Which solvable potential comes closest to an algebraic well?

In the continuum in three dimensions, H = −∇² + V(r) (ħ = 1, mass ½), with V(r) = −25/(1 + r)⁴. With n radial nodes, bound the level (n = 0, ℓ = 0) by pointwise comparison with solvable potentials. Errors, in brackets, are relative to the binding energy.

Bounds are rounded outwards (lower ones down, upper ones up). Errors and the gap come from the printed numbers.

Let U be V plus the centrifugal term. If U − W ≥ c everywhere, min–max puts each level above c plus W's level, and U − W ≤ c puts it below. Each c is proved in interval arithmetic, for rounded parameters. Only some of the forms tried are listed. On each side the last is the best, leaving aside any that barely improves on a simpler one. Errors are measured from the middle of the node count's interval.

For n = 0, ℓ = 0, U = −25/(1 + r)⁴, and a validated node count gives −0.8114 < E < −0.8113.
- The Pöschl–Teller form, W = α²s(s − 1)/sinh²(αr) − α²b(b + 1) sech²(αr), has the level −α²(b − s − 2n)² if b > s + 2n. With α = 1.9, s = 0.85 and b = 1.21: W = −0.460275/sinh²(1.9r) − 9.653501 sech²(1.9r) and U − W ≥ −0.6934, tightest at r ≈ 0.21 and 1.0. Adding −(1.9·0.36)² ≈ −0.4679 gives E ≥ −1.162 (43%).
- Pöschl–Teller, with α = 1.6, s = 1 and b = 1.39: W = −8.504576 sech²(1.6r) and U − W ≤ 0, tightest at r ≈ 0.63 and ∞. Adding −(1.6·0.39)² ≈ −0.3894 gives E ≤ −0.389 (52%).
- The Kratzer form, W = s(s − 1)/r² − b/r, has the level −b²/(2n + 2s)². With s = 1.17 and b = 3.77: W = 0.1989/r² − 3.77/r and U − W ≤ 2.0262, tightest at r ≈ 0.15 and 0.87. Adding −(3.77/2.34)² ≈ −2.5957 gives E ≤ −0.569 (30%).
- The Eckart form, W = s(s − 1)α²/sinh²(αr) − bα coth(αr), has the level −b²/(2n + 2s)² − α²(n + s)² if b > 2α(n + s)². With α = 0.84, s = 1.25 and b = 4.7: W = 0.2205/sinh²(0.84r) − 3.948 coth(0.84r) and U − W ≤ 3.948, tightest at r ≈ 0.22, 1.0 and ∞. Adding −(4.7/2.5)² − 1.05² ≈ −4.6369 gives E ≤ −0.688 (15%).
The gap is 58%. This is how far the two best curves lie from U:
r | 0.22 | 0.49 | 0.98 | 1.8 | 2.9
probability inside r | 2% | 15% | 50% | 86% | 98%
Pöschl–Teller, below | 0.040 | 0.516 | 0.002 | 0.330 | 0.586
Eckart, above | 0.010 | 0.123 | 0.002 | 0.051 | 0.054